Cutting a C₂₂H₁₂ cation with two pentagons and four hexagons into fragments: lower bounds in the Hubbard model

The neutral parent is C₂₂H₁₂, with the SMILES C1=CC=C2C(=C1)C1=CC=CC3=C1C2=C1C=CC2=C1C3=CC=C2. Its 22 carbons, numbered in that order, have one π orbital each, and the 27 bonds are 1–2–3–4–5–6, 7–8–…–22, 1–6, 4–13, 5–7, 7–12, 11–19, 14–18 and 17–22. The Hamiltonian is H = −t Σ hᵢⱼ + U Σ nᵢ↑nᵢ↓, where hᵢⱼ = Σσ (c†ᵢσ cⱼσ + h.c.) hops along a bond. Here t = 1 and U = 8, so energies are in units of t.

We bound E₀, the lowest energy of this finite lattice model with 21 π electrons, using interacting pieces of at most six atoms.

Bounds are rounded outwards (lower ones down, upper ones up). Gaps and percentages come from the printed numbers.

From above, the best determinant found gives −7.325 and a matrix-product state of bond dimension 300 gives E₀ ≤ −10.120, with a hopping energy of −17.0. For a lower bound, put xᵢ = nᵢ − 1 and qᵢ = xᵢ²/2. Since Σxᵢ = −1, the on-site terms equal 8Σqᵢ − 4, and any multiple μ(Σxᵢ + 1) can be subtracted. If H is cut into pieces, E₀ is at least the sum of their lowest eigenvalues, each taken over all electron numbers N and spins S (Anderson's bound).

Start with the bonds. Each term is shared equally among those of the 27 pieces that contain it. Here μ = −3.6, which leaves a constant of −0.4. Like pieces share a row.

piece | how many | N, S | energy ≥
−h₁₂ + 4(q₁ + q₂) + 1.8(x₁ + x₂) | 8 | 2, 0 | −0.829
−h₃₄ + 4q₃ + (8/3)q₄ + 1.8x₃ + 1.2x₄ | 8 | 2, 0 | −0.953
−h₄₅ + (8/3)(q₄ + q₅) + 1.2(x₄ + x₅) | 11 | 2, 0 | −1.071

So E₀ ≥ −0.4 − 8×0.829 − 8×0.953 − 11×1.071 = −26.437. The pieces' ground states disagree: ⟨q₃⟩ is 0.073 in {2, 3} but 0.094 in {3, 4} (the trial state has 0.047). Moving a little of a term to the piece where it contributes the higher energy raises the sum.

The next table tunes the shares, then adds a free-electron piece that spans the whole graph (its minimum is −Σ|one-electron levels|), and then lets overlapping pieces trade terms Sᵢ·Sⱼ, xᵢxⱼ and longer hops that cancel in the sum. Each entry has its own tuned μ.

pieces | how many | atoms in each | equal | tuned | free piece | trades | gap/hopping energy | seconds
bonds | 27 | 2 | −26.37 | −26.30 | −22.80 | −22.80 | 75% | 2.4
stars (an atom and its neighbours) | 22 | 3–4 | −15.67 | −13.87 | −13.87 | −13.81 | 22% | 4.7
connected triples | 42 | 3 | −17.73 | −16.42 | −16.42 | −16.22 | 36% | 11
pentagons and hexagons | 6 | 5–6 | −13.48 | −13.28 | −13.28 | −13.25 | 18% | 14
bonds with all their neighbours | 27 | 4–6 | −15.10 | −12.82 | −12.82 | −12.37 | 13% | 110

For the bonds with all their neighbours, the three steps remove 46%, 0% and 9% of the equal shares' gap.

Here is a whole certificate on the pentagons and hexagons, with the shares from the column “tuned” rounded. Here μ = −2.5, which leaves a constant of −1.5. A piece's slack is its mean in the trial state less its bound.

piece | copies | N, S | energy ≥ | slack
−(h₁₂ + h₁₆ + h₂₃ + h₃₄ + h₅₆) − 0.3h₄₅ + 8(q₁ + q₂ + q₃ + q₆) + 3.2q₄ + 3.4q₅ + 2.5(x₁ + x₂ + x₃ + x₆) + 1.2x₄ + 1.3x₅ | 1 | 5, 1/2 | −2.199 | 0.314
−0.7h₄₅ − (h₄,₁₃ + h₅₇) − 0.6(h₇,₁₂ + h₁₂,₁₃) + 4.8q₄ + 4.6q₅ + 4.5q₇ + 2.4q₁₂ + 3.8q₁₃ + 1.3x₄ + 1.2x₅ + 1.4(x₇ + x₁₃) + 0.9x₁₂ | 1 | 4, 0 | −1.962 | 0.905
−(h₇₈ + h₈₉ + h₉,₁₀ + h₁₀,₁₁) − 0.4h₇,₁₂ − 0.5h₁₁,₁₂ + 3.5q₇ + 8(q₈ + q₉ + q₁₀) + 3.6q₁₁ + 2.8q₁₂ + 1.1x₇ + 2.5(x₈ + x₉ + x₁₀) + 1.2x₁₁ + 0.8x₁₂ | 1 | 5, 1/2 | −2.048 | 0.372
−0.5(h₁₁,₁₂ + h₁₄,₁₈ + h₁₈,₁₉) − (h₁₁,₁₉ + h₁₃,₁₄) − 0.4h₁₂,₁₃ + 4.4(q₁₁ + q₁₉) + 2.8(q₁₂ + q₁₈) + 4.2q₁₃ + 4.3q₁₄ + 1.3(x₁₁ + x₁₄ + x₁₉) + 0.8x₁₂ + 1.1x₁₃ + 0.9x₁₈ | 1 | 5, 1/2 | −1.979 | 0.903
−(h₁₄,₁₅ + h₁₅,₁₆ + h₁₆,₁₇) − 0.5h₁₄,₁₈ − 0.6h₁₇,₁₈ + 3.7q₁₄ + 8(q₁₅ + q₁₆) + 4.1q₁₇ + 2.2q₁₈ + 1.2x₁₄ + 2.5(x₁₅ + x₁₆) + 1.3x₁₇ + 0.8x₁₈ | 1 | 4, 1 | −1.703 | 0.406
−0.4h₁₇,₁₈ − (h₁₇,₂₂ + h₁₉,₂₀ + h₂₀,₂₁ + h₂₁,₂₂) − 0.5h₁₈,₁₉ + 3.9q₁₇ + 3q₁₈ + 3.6q₁₉ + 8(q₂₀ + q₂₁ + q₂₂) + 1.2(x₁₇ + x₁₉) + 0.8x₁₈ + 2.5(x₂₀ + x₂₁ + x₂₂) | 1 | 6, 0 | −1.991 | 0.362

So E₀ ≥ −1.5 − 2.199 − 1.962 − 2.048 − 1.979 − 1.703 − 1.991 = −13.382. The slacks add up to 3.262, which is this certificate's gap, and 28% of that lies in the piece on {4, 5, 7, 12, 13}. The best entry in the table of all the cuts gives −12.37 ≤ E₀ ≤ −10.120.